The spin of five strongly repelling electrons on a sawtooth ring of 3 triangles

The six sites have one orbital each, and the nine bonds are 1–2–3, 1–3, 1–4, 1–5, 2–4, 2–6, 3–5 and 3–6. The Hamiltonian is H = −t Σ hᵢⱼ + U Σ nᵢ↑nᵢ↓, where hᵢⱼ = Σσ (c†ᵢσ cⱼσ + h.c.) hops along a bond. Here t = 1, so energies are in units of t.

This finite Hubbard model holds five electrons, and E(S) is its lowest energy with total spin S. Which spin does the ground state have at large U, and from which U on can that be proved?

Each U that suffices for the proof is rounded up, as are bounds marked ≤. Ratios come from the printed numbers.

The one-electron levels are −3.2361, −0.6180 (twice), 1.2361 and 1.6180 (twice). The fully polarized state fills the lowest five, for an energy of −1.6180 at any U. There is one hole, and the product of the matrix elements −t is negative around the loop through sites 1, 2 and 3, so Nagaoka's sign condition fails. Let T be the hopping, P project on states with no doubly occupied site, and Q = 1 − P. At U = ∞ only PTP is left.

S | multiplets in P | in Q | lowest of T | lowest of PTP
1/2 | 30 | 180 | −8.3262 | −2.7401
3/2 | 24 | 60 | −6.4721 | −2.5764
5/2 | 6 | 0 | −1.6180 | −1.6180

The doublet wins at U = ∞, and since that state feels no repulsion, its energy E* ≈ −2.7401 is an upper bound at every U. For another spin, let γ be the height of PTP above E*, and κ the depth of T below E*, so that Q(H − E*)Q ≥ U − κ. With B = QTP, the Schur complement shows that this spin lies above E* once U > κ + ‖B(PTP − E*)⁻¹B†‖, and more crudely once U > κ + ‖B‖²/γ. For S = 3/2 the crude value is about 3.7320 + 14.37/0.1637. Keeping all of QHQ gives the exact U at which the spin passes E*. Each value is rounded up and verified (0.02 s in all), and covers every larger U. S = 5/2 has no states in Q, and stays above E*.

S | κ | γ | ‖B‖² | U that suffices: crude | with the resolvent | with all of QHQ
3/2 | 3.7320 | 0.1637 | 14.37 | 91.6 | 90.4 | 85.2

So the ground state is a doublet for every U ≥ 85.2. The crude test asks for 1.08 times that, and the resolvent for 1.06 times. The doublet's own energy is lower at finite U, and an upper bound found at one U holds for all smaller U. Using it in place of E* extends the proof a step at a time.

from U | E(1/2) ≤ | first other spin to reach it | proved down to U
85.2 | −2.9463 | 3/2 | 36.9
36.9 | −3.2075 | 3/2 | 20.9
20.9 | −3.5412 | 3/2 | 13
13 | −3.9682 | 3/2 | 8.16
8.16 | −4.5420 | 3/2 | 4.86
4.86 | −5.3293 | 3/2 | 2.31
2.31 | −6.4842 | none | 0

Together these prove S = 1/2 for all U ≥ 0. Uncertified values of E(S) − E*, for the spins that depend on U, are:

U | S = 1/2 | S = 3/2
2 | −3.939 | −2.713
5 | −2.544 | −1.768
10 | −1.533 | −1.026
20 | −0.834 | −0.492
50 | −0.348 | −0.112
100 | −0.176 | 0.024
200 | −0.089 | 0.093

Other electron numbers N < 6 go the same way.

N | E* | other S | κ | γ | ‖B‖² | U with the resolvent | with all of QHQ
2 | −5.0122 (S = 0) | 1 | −1.1581 | 1.1581 | 0.00 | 0 | 0
3 | −4.8989 (S = 1/2) | 3/2 | −0.4268 | 0.4268 | 0.00 | 0 | 0
4 | −4.4041 (S = 1) | 0 | 3.3041 | 0.2888 | 18.71 | 52 | 46
4 | the same | 2 | −1.1681 | 1.1681 | 0.00 | 0 | 0